Two electrons in a box with a barrier, in one dimension

Two electrons (ħ = m = 1) move in the continuum between hard walls at x = ±5, in the potential v(x) = 4χ[−0.25, 0.25], where χ is 1 on its interval and 0 elsewhere. They have the softened Coulomb repulsion w(r) = 0.5/√(r² + 0.25). E is the lowest singlet, and E′ the lowest triplet.

Bounds, including those on w, one-electron levels and Onsager's cost, are rounded outwards (lower ones down, upper ones up). Tabulated gaps come from the printed numbers.

The lowest one-electron levels are:
orbital | free wavenumber | energy to first order in v | certified at least
1 | (1/10)π | 0.0493 + 0.3992 | 0.1736
2 | (1/5)π | 0.1974 + 0.0033 | 0.2001
3 | (3/10)π | 0.4441 + 0.3927 | 0.6955
4 | (2/5)π | 0.7896 + 0.0129 | 0.8004
Dropping w gives E ≥ 2 × 0.1736 = 0.3472, and w ≥ w(10) ≥ 0.049 raises that to 0.3962.

Onsager: w is positive definite, so the two electrons with countercharges 0.6 and 0.6 at −2.5 and 2.5 have energy ≥ 0, self-terms included. In place of their repulsion, v gains 0.6w(|x + 2.5|) + 0.6w(|x − 2.5|), at a cost of ½(2 + 0.6² + 0.6²)w(0) + 0.36w(5) ≤ 1.396. The new levels give E ≥ 2 × 0.587 − 1.396 = −0.222, worse than dropping w.

A preliminary trial state gives E ≤ 0.49. Bazley's inequality w ≥ P[P(w + c)⁻¹P]⁻¹P − c holds for any projection P and shift c > 0. If P keeps the orbital products with energy under the cutoff 0.49 + c, all others stay at or above 0.49, and a finite matrix gives the bound. For the orbitals (1,1) alone, ⟨w⟩ ≈ 0.321 would become 1/1.878 − 0.3 ≈ 0.232 at c = 0.3. The cutoff 0.79 keeps (1,1), (1,2) and (2,2), where 1/(w + 0.3) ≈ [[1.878, 0, −0.557], [0, 1.331, 0], [−0.557, 0, 1.890]]. From unrounded entries and orbital energies, H becomes [[0.631, 0, 0.172], [0, 0.825, 0], [0.172, 0, 0.680]], which gives 0.481. The best trial state's main configurations in the first eight orbitals have these uncertified weights.
orbitals | energy | in that matrix's lowest state | in the best trial state
(1,1) | 2 × 0.1736 = 0.3472 | 0.5710 | 0.5636
(2,2) | 2 × 0.2001 = 0.4002 | 0.4290 | 0.4314
(1,3) | 0.1736 + 0.6955 = 0.8691 | left out | 0.0044
(2,4) | 0.2001 + 0.8004 = 1.0005 | left out | 0.0004
all others | – | under 0.0005 | 0.0002

Rayleigh–Ritz gives upper bounds, and gaps are relative to w's effect, 0.135.
c | cutoff | states | lower | upper | gap | time
0.3 | 0.79 | 3 | 0.4817 | 0.4862 | 3.3% | 40 ms
1 | 1.49 | 8 | 0.48259 | 0.48274 | 0.11% | 50 ms
3 | 3.49 | 24 | 0.482645 | 0.482687 | 0.031% | 40 ms
10 | 10.49 | 79 | 0.482650 | 0.482679 | 0.021% | 60 ms
30 | 30.49 | 235 | 0.482649 | 0.482679 | 0.022% | 0.13 s
At the fixed cutoff 10.49, c = 0.5 gives 0.482645, c = 5 gives 0.482649, c = 10 gives 0.482650 and c = 11 gives only the omitted states' 10.49 − 11 = −0.51. Altogether 0.482650 ≤ E ≤ 0.482679. Even without w, the enclosures of the orbital energies would leave a gap of 5.6×10⁻⁵.

The same method encloses the other state.
state | bound without w | main orbitals and weight | lower | upper | minus E
lowest triplet | 0.3737 | (1,2), over 99% | 0.483930 | 0.483957 | [0.001251, 0.001307]

Other repulsions give:
w | E | E′ − E
0.05/√(r² + 0.25) | [0.37219, 0.37225] | [0.01282, 0.01292]
0.125/√(r² + 0.25) | [0.39552, 0.39557] | [0.00625, 0.00634]
0.25/√(r² + 0.25) | [0.42638, 0.42643] | [0.00305, 0.00314]
0.75/√(r² + 0.25) | [0.53666, 0.53669] | [0.00064, 0.00070]